The equation of state of the Hubbard model on a chain with four-rings, pentagons and four sites per cell

Spin-½ electrons move on an infinite one-dimensional lattice with sites A, B, C and D in each cell. Each cell's bonds, with the far end's cell offset in brackets, are of five types:
  α: A–B, A–D(1)
  β: A–C
  γ: B–D
  δ: A–A(1)
  ζ: D–B(1)
Coordination numbers are 5 for A, 3 for B and D, and 1 for C.

  H = −Σ_bonds t T_ij + Σ_sites U d_i,

with T_ij = Σ_σ (c†_iσ c_jσ + h.c.), n_i = n_i↑ + n_i↓ and d_i = n_i↑ n_i↓. Here t = 1 and U = 8. Let e(n) be the ground-state energy per site at n electrons per site. What do bounds on it prove about the chemical potential, the charge gap at n = 3/4 and phase separation?

Bounds are rounded outwards (lower ones down, upper ones up), and the lines' intercepts down. Percentages come from the printed numbers.

Lower bounds come from Anderson's argument. In a symmetry-averaged state equivalent terms have equal means, so one cell of H − μ Σ n_i has the same mean as any cluster operator h with the same total coefficient for each type of term. That mean is at least the lowest level of h over all particle numbers, or the sum of these if several clusters share h. The equivalent sites are B ~ D. The coefficients are optimized on the sites A0 A1 B1 D1 (I) and A0 C0 D1 B2 (II), and then on A0 A1 B1 C1 D1 A2 B2 D2, there with T_ij and S_i·S_j allowed on further pairs (S_i the spin at i), in 9 s a point. Sites are named by position, so B1 is site B of cell 1. Upper bounds are from matrix-product states of bond dimension up to 56. The gap between the two is given relative to the energy that the upper bound gains over uncorrelated sites, filled at random so as to minimize just the on-site terms.

At n = 3/4, with sites numbered from 1 as listed, the coefficients on four sites, at μ = 0.84, round to
  h on I = −1.95(T_14 + T_23)/2 − T_34 − T_12 + 5.52(d_1 + d_2)/2 + 8.67(d_3 + d_4)/2 − 0.92(n_1 + n_2)/2 − 1.42(n_3 + n_4)/2.
  h on II = −0.05 T_13 − T_12 − T_34 + 2.48 d_1 + 3.74 d_3 + 3.59 d_4 + 8 d_2 + 0.08 n_1 − 0.14 n_3 − 0.12 n_4 − 0.84 n_2.
With 0, 1, 2, … electrons the lowest levels are about 0.00, −2.57, −4.586, −4.582, −4.567, −2.37, −0.02, 4.37, 9.51 on I; 0.00, −1.48, −2.613, −2.651, −2.640, 0.45, 3.86, 8.40, 15.77 on II. The proved minima give e ≥ [−4.5857 − 2.6507 + 0.84 × 3]/4 ≥ −1.180. A separate certificate, not shown, has less rounded coefficients, and its own minima over all particle numbers give −1.179.

The table's other lower bounds, including all those on 8 sites, come from separate certificates that are not shown. Unless stated otherwise, what follows uses the better lower bound in each row. Each certificate holds at every density, as a line of slope μ below e(n).
n | lower bound, 4 sites | lower bound, 8 sites | upper bound | uncorrelated sites | gap | the better bound's line
1/4 | −0.819 | −0.737 | −0.655 | 0 | 13% | −0.479 − 1.032n
1/2 | −1.286 | −0.883 | −0.805 | 0 | 9.7% | −0.66 − 0.446n
3/4 | −1.179 | −0.840 | −0.751 | 0 | 12% | −1.234 + 0.525n
1 | −0.891 | −0.446 | −0.398 | 0 | 12% | −4.514 + 4.068n
5/4 | 0.821 | 1.082 | 1.147 | 2.000 | 7.6% | −7.945 + 7.221n
3/2 | 2.714 | 3.043 | 3.096 | 4.000 | 5.9% | −9.865 + 8.605n
7/4 | 5.181 | 5.383 | 5.395 | 6.000 | 2.0% | −12.074 + 9.975n
Exactly, e(0) = 0 and e(2) = 8.

Since e is convex, its slopes on either side of n lie between those of any chords to a lower and a higher density. The best chords give:
  n = 1/4: μ ≥ (−0.737 − 0)/0.25 ≥ −2.95 and μ ≤ (−0.805 + 0.737)/0.25 ≤ −0.27
  n = 1/2: μ ≥ (−0.883 + 0.655)/0.25 ≥ −0.92 and μ ≤ (−0.751 + 0.883)/0.25 ≤ 0.53
  n = 3/4: μ ≥ (−0.840 + 0.805)/0.25 ≥ −0.14 and μ ≤ (−0.398 + 0.840)/0.25 ≤ 1.77
  n = 1: μ ≥ (−0.446 + 0.751)/0.25 ≥ 1.22 and μ ≤ (1.147 + 0.446)/0.25 ≤ 6.38
  n = 5/4: μ ≥ (1.082 + 0.398)/0.25 ≥ 5.92 and μ ≤ (3.096 − 1.082)/0.25 ≤ 8.06
  n = 3/2: μ ≥ (3.043 − 1.147)/0.25 ≥ 7.58 and μ ≤ (5.395 − 3.043)/0.25 ≤ 9.41
  n = 7/4: μ ≥ (5.383 − 3.096)/0.25 ≥ 9.14 and μ ≤ (8 − 5.383)/0.25 ≤ 10.47
The charge gap at n = 3/4, the jump of the slope, is at most 1.77 + 0.14 = 1.91. Chords cannot show that it is positive.

If two densities coexist, e is linear between them. That rules out these pairs, and any that enclose them:
  0 and 1/2: mixed with weights 1/2 and 1/2, they have energy at least −0.442, but e(1/4) ≤ −0.655;
  1/4 and 3/4: mixed with weights 1/2 and 1/2, they have energy at least −0.789, but e(1/2) ≤ −0.805;
  1/2 and 1: mixed with weights 1/2 and 1/2, they have energy at least −0.665, but e(3/4) ≤ −0.751;
  3/4 and 5/4: mixed with weights 1/2 and 1/2, they have energy at least 0.121, but e(1) ≤ −0.398;
  1 and 3/2: mixed with weights 1/2 and 1/2, they have energy at least 1.298, but e(5/4) ≤ 1.147;
  5/4 and 7/4: mixed with weights 1/2 and 1/2, they have energy at least 3.232, but e(3/2) ≤ 3.096;
  3/2 and 2: mixed with weights 1/2 and 1/2, they have energy at least 5.521, but e(7/4) ≤ 5.395.

At a given μ the density minimizes e − μn. A line a + sn and a trial value Φ of e − μn then require a + (s − μ)n ≤ Φ.
  At μ = 1 the state with n = 3/4 reaches −1.501, so n ≥ (−1.501 + 0.660)/(−0.446 − 1) ≥ 0.58 and n ≤ (−1.501 + 4.514)/(4.068 − 1) ≤ 0.99.
  At μ = 3.5 the state with n = 1 reaches −3.898, so n ≥ (−3.898 + 1.234)/(0.525 − 3.5) ≥ 0.89 and n ≤ (−3.898 + 4.514)/(4.068 − 3.5) ≤ 1.09.
  At μ = 5.5 the state with n = 1 reaches −5.898, so n ≥ (−5.898 + 4.514)/(4.068 − 5.5) ≥ 0.96 and n ≤ (−5.898 + 7.945)/(7.221 − 5.5) ≤ 1.19.
  At μ = 8 the state with n = 3/2 reaches −8.904, so n ≥ (−8.904 + 7.945)/(7.221 − 8) ≥ 1.23 and n ≤ (−8.904 + 9.865)/(8.605 − 8) ≤ 1.59.